Keeping one direction of a positive remainder for a quadratic-plus-quartic potential in three dimensions

(a) A particle in three dimensions has H = −∇² + V with V = 9r⁴ − r²/4 (ħ²/2m = 1). E₀ is its lowest energy with angular momentum ℓ = 3. Compare V with a solvable potential, then improve that bound by the Cauchy–Schwarz inequality.
(b) As in (a), with V = 9r⁴ − r²/2.
(c) As in (a), with V = 9r⁴ − 4r².

Bounds are rounded outwards (lower ones down, upper ones up). Percentages come from the rounded numbers as printed.

(a) Writing ψ = r³Yf(r), with Y a spherical harmonic, makes f a radial function in 9 dimensions, with ∇²f = f″ + 8f′/r and weight r⁸.

With the harmonic potential V₀ = 81r²/4, H₀ has levels eₙ = (9/2)(4n + 9). It has φ = e^(−9r²/4) at energy e₀ = 81/2 and a gap Δ = 18 above it. The remainder P = V − V₀ + 47/4 is nonnegative,
  V − V₀ + 47/4 = 9r⁴ − 41r²/2 + 47/4 = 9(r² − 41/36)² + 11/144 ≥ 0
and dropping it gives E₀ ≥ 81/2 − 47/4 = 115/4.

Keep instead P ≥ |Pφ⟩⟨Pφ|/⟨P⟩ and H₀ ≥ e₀ + Δ(1 − |φ⟩⟨φ|). Their sum exceeds e₀ by at least the lower eigenvalue δ of a 2 × 2 matrix on the span of φ and Pφ, with trace Δ + ⟨P²⟩/⟨P⟩ and determinant Δ⟨P⟩. Averaging over the normalized φ², ⟨rⁿ⁺²⟩/⟨rⁿ⟩ = (n + 9)/9, so ⟨r²⟩ = 1, ⟨r⁴⟩ = 11/9, ⟨r⁶⟩ = 143/81 and ⟨r⁸⟩ = 715/243. Then
  ⟨P⟩ = ⟨9r⁴ − 41r²/2 + 47/4⟩ = 11 − 41/2 + 47/4 = 9/4
  ⟨P²⟩ = ⟨81r⁸ − 369r⁶ + 2527r⁴/4 − 1927r²/4 + 2209/16⟩ = 715/3 − 5863/9 + 27797/36 − 1927/4 + 2209/16 = 2209/144
  trace = 18 + (2209/144)/(9/4) = 8041/324 and determinant = 81/2
so E₀ ≥ 115/4 + δ = 115/4 + 8041/648 − √((8041/648)² − 81/2) > 30.50. From above, φ itself gives E₀ ≤ 115/4 + 9/4 = 31.

Take f = (1 + 2r²)φ with φ = e^(−3r²), so that f′/φ = −12r³ − 2r. Averaging over the normalized φ², ⟨rⁿ⁺²⟩/⟨rⁿ⟩ = (n + 9)/12, so ⟨r²⟩ = 3/4, ⟨r⁴⟩ = 11/16, ⟨r⁶⟩ = 143/192 and ⟨r⁸⟩ = 715/768. Then
  norm = ⟨4r⁴ + 4r² + 1⟩ = 11/4 + 3 + 1 = 27/4
  kinetic = ⟨144r⁶ + 48r⁴ + 4r²⟩ = 429/4 + 33 + 3 = 573/4
  potential = ⟨36r⁸ + 35r⁶ + 8r⁴ − r²/4⟩ = 2145/64 + 5005/192 + 11/2 − 3/16 = 3115/48
and E₀ ≤ (573/4 + 3115/48)/(27/4) = 9991/324 < 30.84.

So 30.50 ≤ E₀ ≤ 30.84, a gap of 1.1% of the height above the bottom of the well (30.8). Numerically (uncertified) E₀ ≈ 30.795. On the same scale the lower bounds 28.75 and 30.50 miss it by 6.6% and 0.96%, and the upper bounds 31.00 and 30.84 by 0.67% and 0.15%. The projection recovers 86% of what dropping P lost.

(b) With the harmonic potential V₀ = 81r²/4, H₀ has levels eₙ = (9/2)(4n + 9). It has φ = e^(−9r²/4) at energy e₀ = 81/2 and a gap Δ = 18 above it. The remainder P = V − V₀ + 12 is nonnegative,
  V − V₀ + 12 = 9r⁴ − 83r²/4 + 12 = 9(r² − 83/72)² + 23/576 ≥ 0
and dropping it gives E₀ ≥ 81/2 − 12 = 57/2.

Averaging over the normalized φ², ⟨rⁿ⁺²⟩/⟨rⁿ⟩ = (n + 9)/9, so ⟨r²⟩ = 1, ⟨r⁴⟩ = 11/9, ⟨r⁶⟩ = 143/81 and ⟨r⁸⟩ = 715/243. Then
  ⟨P⟩ = ⟨9r⁴ − 83r²/4 + 12⟩ = 11 − 83/4 + 12 = 9/4
  ⟨P²⟩ = ⟨81r⁸ − 747r⁶/2 + 10345r⁴/16 − 498r² + 144⟩ = 715/3 − 11869/18 + 113795/144 − 498 + 144 = 243/16
  trace = 18 + (243/16)/(9/4) = 99/4 and determinant = 81/2
so E₀ ≥ 57/2 + δ = 57/2 + 99/8 − √((99/8)² − 81/2) = 327/8 − 9√89/8 > 30.26. From above, φ itself gives E₀ ≤ 57/2 + 9/4 = 123/4 = 30.75.

Take f = (1 + 4r²)φ with φ = e^(−3r²), so that f′/φ = 2r − 24r³. Averaging over the normalized φ², ⟨rⁿ⁺²⟩/⟨rⁿ⟩ = (n + 9)/12, so ⟨r²⟩ = 3/4, ⟨r⁴⟩ = 11/16, ⟨r⁶⟩ = 143/192 and ⟨r⁸⟩ = 715/768. Then
  norm = ⟨16r⁴ + 8r² + 1⟩ = 11 + 6 + 1 = 18
  kinetic = ⟨576r⁶ − 96r⁴ + 4r²⟩ = 429 − 66 + 3 = 366
  potential = ⟨144r⁸ + 64r⁶ + 5r⁴ − r²/2⟩ = 2145/16 + 143/3 + 55/16 − 3/8 = 4435/24
and E₀ ≤ (366 + 4435/24)/18 = 13219/432 < 30.60.

So 30.26 ≤ E₀ ≤ 30.60, a gap of 1.1% of the height above the bottom of the well (30.6). Numerically (uncertified) E₀ ≈ 30.547. On the same scale the lower bounds 28.50 and 30.26 miss it by 6.7% and 0.94%, and the upper bounds 30.75 and 30.60 by 0.66% and 0.17%. The projection recovers 86% of what dropping P lost.

(c) With the harmonic potential V₀ = 81r²/4, H₀ has levels eₙ = (9/2)(4n + 9). It has φ = e^(−9r²/4) at energy e₀ = 81/2 and a gap Δ = 18 above it. The remainder P = V − V₀ + 131/8 is nonnegative,
  V − V₀ + 131/8 = 9r⁴ − 97r²/4 + 131/8 = 9(r² − 97/72)² + 23/576 ≥ 0
and dropping it gives E₀ ≥ 81/2 − 131/8 = 193/8.

Averaging over the normalized φ², ⟨rⁿ⁺²⟩/⟨rⁿ⟩ = (n + 9)/9, so ⟨r²⟩ = 1, ⟨r⁴⟩ = 11/9, ⟨r⁶⟩ = 143/81 and ⟨r⁸⟩ = 715/243. Then
  ⟨P⟩ = ⟨9r⁴ − 97r²/4 + 131/8⟩ = 11 − 97/4 + 131/8 = 25/8
  ⟨P²⟩ = ⟨81r⁸ − 873r⁶/2 + 14125r⁴/16 − 12707r²/16 + 17161/64⟩ = 715/3 − 13871/18 + 155375/144 − 12707/16 + 17161/64 = 11905/576
  trace = 18 + (11905/576)/(25/8) = 8861/360 and determinant = 225/4
so E₀ ≥ 193/8 + δ = 193/8 + 8861/720 − √((8861/720)² − 225/4) > 26.67. From above, φ itself gives E₀ ≤ 193/8 + 25/8 = 109/4 = 27.25.

Take f = (1 + 2r²)φ with φ = e^(−11r²/4), so that f′/φ = −11r³ − 3r/2. Averaging over the normalized φ², ⟨rⁿ⁺²⟩/⟨rⁿ⟩ = (n + 9)/11, so ⟨r²⟩ = 9/11, ⟨r⁴⟩ = 9/11, ⟨r⁶⟩ = 117/121 and ⟨r⁸⟩ = 1755/1331. Then
  norm = ⟨4r⁴ + 4r² + 1⟩ = 36/11 + 36/11 + 1 = 83/11
  kinetic = ⟨121r⁶ + 33r⁴ + 9r²/4⟩ = 117 + 27 + 81/44 = 6417/44
  potential = ⟨36r⁸ + 20r⁶ − 7r⁴ − 4r²⟩ = 63180/1331 + 2340/121 − 63/11 − 36/11 = 76941/1331
and E₀ ≤ (6417/44 + 76941/1331)/(83/11) < 26.99.

So 26.67 ≤ E₀ ≤ 26.99, a gap of 1.2% of the height above the bottom of the well (27.4). Numerically (uncertified) E₀ ≈ 26.964. On the same scale the lower bounds 24.12 and 26.67 miss it by 10% and 1.1%, and the upper bounds 27.25 and 26.99 by 1.0% and 0.095%. The projection recovers 90% of what dropping P lost.